Anticommuting sets for the transverse-field Ising model on an infinite decorated chain of three sites per cell

Each site has a spin ½ with Pauli matrices X, Y, Z, and a string is a product of these. H is the sum of h over all shifts of the site numbers by multiples of 3. Enclose the ground-state energy per cell, e₀, for
  (a) h = −Z₁Z₂ − Z₁Z₃ − Z₁Z₄ − Z₁Z₅ − Z₃Z₅ − Z₃Z₆ − X₁ − X₂ − X₃
  (b) h = 4Z₁Z₂ + Z₁Z₃ + 4Z₁Z₄ + Z₁Z₅ + 4Z₃Z₅ + 4Z₃Z₆ − X₁ − X₂ − X₃
  (c) h = 2Z₁Z₂ + 2Z₁Z₃ + 2Z₁Z₄ + 2Z₁Z₅ + 2Z₃Z₅ + 2Z₃Z₆ − 5X₁ − 5X₂ − 5X₃

Bounds are rounded outwards (lower ones down, upper ones up). Percentages come from the rounded numbers as printed.

(a) Giving each term its own lowest eigenvalue, e₀ ≥ −9. After averaging the state over shifts, a string and its shifts have the same mean. These terms anticommute:
  Z₁Z₂ with X₁, X₂
  Z₁Z₃ with X₁, X₃
  Z₁Z₄ with X₁, X₄
  Z₁Z₅ with X₁, X₅
  Z₃Z₅ with X₃, X₅
  Z₃Z₆ with X₃, X₆
A sum Σ aP of mutually anticommuting strings squares to Σ a², so it is at least −√(Σ a²). Splitting the terms into such groups,
  −X₁ − Z₁Z₂ ≥ −√(1 + 1) = −√2
  −X₃ − Z₁Z₃ ≥ −√(1 + 1) = −√2
  −X₅ − Z₁Z₅ ≥ −√(1 + 1) = −√2
  −Z₁Z₄ − Z₃Z₅ − Z₃Z₆ ≥ −3 (term by term)
and e₀ ≥ −3 − 3√2 ≥ −7.2427.

Putting a = ⟨P⟩ gives Σ⟨P⟩² ≤ 1 on any such set. These inequalities can be added with weights, even where the sets overlap. The weighted sets
  1 × {Z₁Z₂, X₂}
  1 × {Z₁Z₃, X₁}
  1 × {Z₁Z₄, X₁}
  1 × {Z₁Z₅, X₅}
  1 × {Z₃Z₅, X₃}
  1 × {Z₃Z₆, X₃}
add up to ⟨Z₁Z₂⟩² + ⟨Z₁Z₃⟩² + ⟨Z₁Z₄⟩² + ⟨Z₁Z₅⟩² + ⟨Z₃Z₅⟩² + ⟨Z₃Z₆⟩² + 2⟨X₁⟩² + 2⟨X₂⟩² + 2⟨X₃⟩² ≤ 6. By Cauchy–Schwarz, with each squared coupling divided by its coefficient in that sum,
  ⟨h⟩² ≤ 6·(1 + 1 + 1 + 1 + 1 + 1 + 1/2 + 1/2 + 1/2) = 45,
so e₀ ≥ −3√5 ≥ −6.7083.

For an upper bound, take these blocks side by side (unnormalized, with Z = 1 on ↑), repeated every three sites:
  7|↑⟩ + |↓⟩ on site 1, with ⟨X₁⟩ = 7/25, ⟨Z₁⟩ = 24/25
  6|↑⟩ + |↓⟩ on site 2, with ⟨X₂⟩ = 12/37, ⟨Z₂⟩ = 35/37
  7|↑⟩ + |↓⟩ on site 3, with ⟨X₃⟩ = 7/25, ⟨Z₃⟩ = 24/25
A term's mean is the product of its parts' means in the blocks. This gives ⟨h⟩ = −(24/25)·(35/37) − (24/25)·(24/25) − (24/25)·(24/25) − (24/25)·(35/37) − (24/25)·(35/37) − (24/25)·(24/25) − 7/25 − 12/37 − 7/25 ≤ −6.3734.

Hence −6.7083 ≤ e₀ ≤ −6.3734, a gap of 5.3% of the trial energy's depth below the spectrum's mean (at 0). A ring of 12 sites gives −6.392 (uncertified).

(b) Term by term, e₀ ≥ −21. Grouping the terms,
  −X₁ + 4Z₁Z₂ ≥ −√(1 + 16) = −√17
  −X₃ + 4Z₃Z₆ ≥ −√(1 + 16) = −√17
  −X₅ + 4Z₃Z₅ ≥ −√(1 + 16) = −√17
  Z₁Z₃ + 4Z₁Z₄ + Z₁Z₅ ≥ −6 (term by term)
and e₀ ≥ −6 − 3√17 ≥ −18.3694.

The weighted sets
  1 × {Z₁Z₂, X₁}
  3 × {Z₁Z₂, X₂}
  1 × {Z₁Z₃, X₁}
  4 × {Z₁Z₄, X₁}
  1 × {Z₁Z₅, X₅}
  2 × {Z₃Z₅, X₃}
  2 × {Z₃Z₅, X₅}
  4 × {Z₃Z₆, X₃}
add up to 4⟨Z₁Z₂⟩² + ⟨Z₁Z₃⟩² + 4⟨Z₁Z₄⟩² + ⟨Z₁Z₅⟩² + 4⟨Z₃Z₅⟩² + 4⟨Z₃Z₆⟩² + 6⟨X₁⟩² + 6⟨X₂⟩² + 6⟨X₃⟩² ≤ 18. By Cauchy–Schwarz,
  ⟨h⟩² ≤ 18·(16/4 + 1 + 16/4 + 1 + 16/4 + 16/4 + 1/6 + 1/6 + 1/6) = 333,
so e₀ ≥ −3√37 ≥ −18.2483.

For an upper bound, start from the uniform mixture with X₁ = 1, Z₃Z₅ = Z₃Z₆ = −1, repeated every three sites. With c = cos θ and s = sin θ, U = exp(iθG/2) has U†PU = cP + i·sPG if P anticommutes with G. Apply U, with all its repeats, for
  G = Y₁Z₅, c₁ = 3/5, s₁ = 4/5
Only products of the fixed strings have nonzero means in the starting state, so ⟨Z₁Z₂⟩ = ⟨Z₁Z₃⟩ = −s₁ = −4/5, ⟨Z₁Z₄⟩ = −s₁² = −16/25, ⟨Z₁Z₅⟩ = s₁ = 4/5, ⟨Z₃Z₅⟩ = ⟨Z₃Z₆⟩ = −1, ⟨X₁⟩ = c₁ = 3/5, ⟨X₂⟩ = ⟨X₃⟩ = 0. This gives ⟨h⟩ = 4·(−4/5) − 4/5 + 4·(−16/25) + 4/5 + 4·(−1) + 4·(−1) − 3/5 = −14.36.

Hence −18.2483 ≤ e₀ ≤ −14.36, a gap of 27% of the trial energy's depth below the spectrum's mean (at 0). A ring of 12 sites gives −16.152.

(c) Term by term, e₀ ≥ −27. Grouping the terms,
  −5X₁ + 2Z₁Z₂ ≥ −√(25 + 4) = −√29
  −5X₃ + 2Z₁Z₃ ≥ −√(25 + 4) = −√29
  −5X₅ + 2Z₁Z₅ ≥ −√(25 + 4) = −√29
  2Z₁Z₄ + 2Z₃Z₅ + 2Z₃Z₆ ≥ −6 (term by term)
and e₀ ≥ −6 − 3√29 ≥ −22.1555.

The weighted sets
  1 × {Z₁Z₂, X₂}
  1 × {Z₁Z₃, X₁}
  1 × {Z₁Z₄, X₁}
  1 × {Z₁Z₅, X₅}
  1 × {Z₃Z₅, X₃}
  1 × {Z₃Z₆, X₃}
add up to ⟨Z₁Z₂⟩² + ⟨Z₁Z₃⟩² + ⟨Z₁Z₄⟩² + ⟨Z₁Z₅⟩² + ⟨Z₃Z₅⟩² + ⟨Z₃Z₆⟩² + 2⟨X₁⟩² + 2⟨X₂⟩² + 2⟨X₃⟩² ≤ 6. By Cauchy–Schwarz,
  ⟨h⟩² ≤ 6·(4 + 4 + 4 + 4 + 4 + 4 + 25/2 + 25/2 + 25/2) = 369,
so e₀ ≥ −3√41 ≥ −19.2094.

For an upper bound, take the state, repeated every three sites:
  2|↑↑↑⟩ + 3|↑↑↓⟩ + 3|↑↓↑⟩ + 3|↑↓↓⟩ + 3|↓↑↑⟩ + 3|↓↑↓⟩ + 3|↓↓↑⟩ + 2|↓↓↓⟩ on sites 1, 3 and 5, with ⟨X₁⟩ = ⟨X₃⟩ = ⟨X₅⟩ = 30/31, ⟨Z₁⟩ = ⟨Z₃⟩ = ⟨Z₅⟩ = 0, ⟨Z₁Z₃⟩ = ⟨Z₁Z₅⟩ = ⟨Z₃Z₅⟩ = −5/31
This gives ⟨h⟩ = 2·(−5/31) + 2·(−5/31) + 2·(−5/31) − 5·(30/31) − 5·(30/31) − 5·(30/31) = −480/31 ≤ −15.4838.

Hence −19.2094 ≤ e₀ ≤ −15.4838, a gap of 24% of the trial energy's depth below the spectrum's mean (at 0). A ring of 12 sites gives −16.137.